Is there a gap in a qutrit chain with the moves 02 ↔ 20 and 12 ↔ 21?

Each site of an infinite chain has the states |0⟩, |1⟩, |2⟩, and H = Σhᵢ, where hᵢ acts on 2 consecutive sites as P₁ + P₂ + P₃, with orthogonal projectors on
P₁: 2|02⟩ − 3|20⟩
P₂: |12⟩ − 2|21⟩
P₃: |10⟩
Bound Δ, the infimum of the positive spectrum over all finite defects and domain walls between zero-energy states.

All bounds are rounded outwards (lower ones down, upper ones up). The percentage after “at least” comes from the printed bounds, and is rounded down.

The moves conserve the counts N(1) and N(2). Up to period 3, the repeating patterns on which no term acts are 0, 1 and 2.

Upper bounds. H maps a finite defect in such patterns only to other shapes and positions of it, and any positive level among these is at least Δ (z is the Bloch phase per step, tried at ±1). A search of hundreds of defects for low levels gave these examples:
- …111 000… cannot move. On it H = 1.
- …111 2 111… only hops, in steps of 1. On it 5H = 5 − 2z − 2z⁻¹. At z = 1 this is 1/5.
- …000 2 000… only hops, in steps of 1. On it 13H = 13 − 6z − 6z⁻¹. At z = 1 this is 1/13.

On 3 sites, h₁+h₂ splits the strings on which it acts into connected classes:
002 020 200 (and 1 more with this spectrum): [[4,−6,0], [−6,13,−6], [0,−6,9]]/13, eigenvalues 0, 7/13, 19/13
010 (and 3 more with this spectrum): 1
012 021 201: [[13,−26,0], [−26,72,−30], [0,−30,45]]/65, characteristic polynomial x(65x² − 130x + 49), eigenvalues 0, (65 − 4√65)/65, (65 + 4√65)/65
102 120 210: [[85,−30,0], [−30,58,−26], [0,−26,117]]/65, characteristic polynomial (x − 2)(65x² − 130x + 49), eigenvalues (65 − 4√65)/65, (65 + 4√65)/65, 2
112 121 211 (and 1 more with this spectrum): [[1,−2,0], [−2,5,−2], [0,−2,4]]/5, eigenvalues 0, 3/5, 7/5

Lower bounds. Let εₘ be the least nonzero level of m consecutive terms with open ends. Terms more than 1 apart commute, so their products are ≥ 0, and ‖h‖ ≤ 1. Squaring the block and adding its translates, as Knabe did, then gives Δ ≥ (mεₘ − 1)/(m − 1). Gosset and Mozgunov's weights j(m + 1 − j) on the terms give (ε₇ − 1/12) at m = 7. A semidefinite program also finds a γ for which H² − γH splits into positive m-term pieces and positive distant products, so Δ ≥ γ.
m | largest matrix | εₘ ≥ | in the class of | Knabe | Gosset–Mozgunov | unknowns in the program | γ | seconds
2 | 3 | 0.5038 | 012 | 0.0076 | 0.0076 | 3 | 0.0769230 | 0.04
3 | 6 | 0.3176 | 1022 | none | 0.0244 | – | not run | 0.02
4 | 10 | 0.2310 | 10222 | none | 0.0369 | – | not run | 0.03
5 | 20 | 0.1842 | 102222 | none | 0.0452 | – | not run | 0.08
6 | 35 | 0.1562 | 1022222 | none | 0.0508 | – | not run | 0.2
7 | 70 | 0.1380 | 10222222 | none | 0.0546 | – | not run | 0.7

A short certificate, checked exactly, is M = {h₁,h₂} + ΣᵢΣ_P aᵢ(P) Pᵢ ≥ 0, where h = ΣP:
projector | a₁, a₂ | 1 − Σa
P₁ | 6/13, 6/13 | 1/13
P₂ | 1/3, 23/39 | 1/13
P₃ | 2/3, 10/39 | 1/13
The anticommutators have total weight 1 at distance 1, as in H², and farther terms commute and have products ≥ 0. So the translates of M add up to at most H² − (1/13)H, and Δ ≥ 1/13. On each class of connected states on which a term acts, M is
002 020 200 (and 1 more with this spectrum): [[24,−60,36], [−60,150,−90], [36,−90,54]]/169, eigenvalues 0 (×2), 228/169
010 (and 1 more with this spectrum): 10/39
012 021 201: [[299,−910,468], [−910,2804,−1476], [468,−1476,810]]/2535, eigenvalues 0, 0.0128, 1.53
100 (and 1 more with this spectrum): 2/3
102 120 210: [[3610,−1944,468], [−1944,1681,−2054], [468,−2054,5382]]/2535, eigenvalues 0.00694, 1.51, 2.69
112 121 211 (and 1 more with this spectrum): [[115,−308,156], [−308,837,−442], [156,−442,260]]/975, characteristic polynomial x(24375x² − 30300x + 749), eigenvalues 0, 0.0252, 1.22

The certificate meets the last defect's level, so Δ = 1/13 exactly. The level ε₇ exceeds Δ by at least 79%.